A characteristic polynomial for Rydberg atoms with blockade on a square

The bonds ⟨ij⟩ are 1–2, 1–4, 2–3, 3–4. Each atom is 0 or 1 (excited, at energy δ), and bonded atoms are never both excited. Each allowed flip has amplitude −g. Enclose the lowest eigenvalue E₀ for
  (a) g = 1; δ = 2
  (b) g = 1; δ = −1
  (c) g = 1; δ = 4
  (d) g = 2; δ = 1

Bounds are rounded outwards (lower ones down, upper ones up). Percentages come from the rounded numbers as printed.

(a) No off-diagonal element is positive, so by Perron–Frobenius some ground state is nonnegative and has every symmetry. Up to the site permutations (1 2 3 4) and (1 3), the amplitudes (with their weights) are ψ₁ on 0000 (1), ψ₂ on 1000 (4), ψ₃ on 1010 (2). The weight w counts the configurations that share an amplitude. H is symmetric for the squared norm Σ wψ², and ⟨H⟩ = Σ wψ(Hψ)/Σ wψ². On the amplitudes, H acts as
  (Hψ)₁ = −4ψ₂
  (Hψ)₂ = −ψ₁ + 2ψ₂ − ψ₃
  (Hψ)₃ = −2ψ₂ + 4ψ₃
The sums of the principal minors, size by size, are 2 + 4 = 6; −4 + 6 = 2; −16. So q(x) = det(x − H) = x³ − 6x² + 2x + 16.

Expand about a whole number just below the spectrum: q(−2 + u) = u³ − 12u² + 38u − 20. The roots u are real because H is Hermitian, and positive because the signs alternate. With cₖ the coefficient of uᵏ, Σ 1/u = −c₁/c₀ and Σ 1/u² = (c₁² − 2c₀c₂)/c₀², and each sum exceeds the term of the lowest root. Σ 1/u = 19/10 gives E₀ ≥ −1.4737 (Newton's step), and Σ 1/u² = (38² − 2·20·12)/20² gives E₀ ≥ −2 + 20/√964 ≥ −1.3559. The quotient of the sums is a weighted mean of the roots, so E₀ ≤ −2 + 38·20/964 ≤ −1.2116. The trial state ψ = (9, 3, 1) has Hψ = (−12, −4, −2) and ⟨H⟩ = (−108 − 48 − 4)/(81 + 36 + 2) = −160/119 ≤ −1.3445.

Hence −1.3559 ≤ E₀ ≤ −1.3445, a gap of 0.85% of the trial energy's depth below the best unsymmetrized configuration (at 0). Numerically (uncertified) E₀ ≈ −1.3460, so the lower bound has 87% of the slack.

(b) Now
  (Hψ)₁ = −4ψ₂
  (Hψ)₂ = −ψ₁ − ψ₂ − ψ₃
  (Hψ)₃ = −2ψ₂ − 2ψ₃
The minors add to −1 − 2 = −3; −4; 8. So q(x) = x³ + 3x² − 4x − 8.

Now q(−4 + u) = u³ − 9u² + 20u − 8. Σ 1/u = 5/2 gives E₀ ≥ −3.6000, and Σ 1/u² = (20² − 2·8·9)/8² gives E₀ ≥ −4 + 8/√256 ≥ −3.5000. Their quotient gives E₀ ≤ −4 + 20·8/256 ≤ −3.3750. The trial state ψ = (7, 6, 8) has Hψ = (−24, −21, −28) and ⟨H⟩ = (−168 − 504 − 448)/(49 + 144 + 128) = −1120/321 ≤ −3.4890.

Hence −3.5 ≤ E₀ ≤ −3.4890, a gap of 0.74% of the trial energy's depth below the best unsymmetrized configuration (at −2). Numerically E₀ ≈ −3.4893, so the lower bound has 97% of the slack.

(c) Now
  (Hψ)₁ = −4ψ₂
  (Hψ)₂ = −ψ₁ + 4ψ₂ − ψ₃
  (Hψ)₃ = −2ψ₂ + 8ψ₃
The minors add to 4 + 8 = 12; −4 + 30 = 26; −32. So q(x) = x³ − 12x² + 26x + 32.

Now q(−1 + u) = u³ − 15u² + 53u − 7. Σ 1/u = 53/7 gives E₀ ≥ −0.8680, and Σ 1/u² = (53² − 2·7·15)/7² gives E₀ ≥ −1 + 7/√2599 ≥ −0.8627. Their quotient gives E₀ ≤ −1 + 53·7/2599 ≤ −0.8572. The trial state ψ = (12, 3, 1) has Hψ = (−12, −1, 2) and ⟨H⟩ = (−144 − 12 + 4)/(144 + 36 + 2) = −76/91 ≤ −0.8351.

Hence −0.8627 ≤ E₀ ≤ −0.8572, a gap of 0.64% of the upper bound's depth below the best unsymmetrized configuration (at 0). Numerically E₀ ≈ −0.86263, so the upper bound has 99% of the slack.

(d) Now
  (Hψ)₁ = −8ψ₂
  (Hψ)₂ = −2ψ₁ + ψ₂ − 2ψ₃
  (Hψ)₃ = −4ψ₂ + 2ψ₃
The minors add to 1 + 2 = 3; −16 − 6 = −22; −32. So q(x) = x³ − 3x² − 22x + 32.

Now q(−5 + u) = u³ − 18u² + 83u − 58. Σ 1/u = 83/58 gives E₀ ≥ −4.3013, and Σ 1/u² = (83² − 2·58·18)/58² gives E₀ ≥ −5 + 58/√4801 ≥ −4.1630. Their quotient gives E₀ ≤ −5 + 83·58/4801 ≤ −3.9972. The trial state ψ = (6, 3, 2) has Hψ = (−24, −13, −8) and ⟨H⟩ = (−144 − 156 − 32)/(36 + 36 + 8) = −4.15.

Hence −4.1630 ≤ E₀ ≤ −4.15, a gap of 0.31% of the trial energy's depth below the best unsymmetrized configuration (at 0). Numerically E₀ ≈ −4.1529, so the lower bound has 78% of the slack.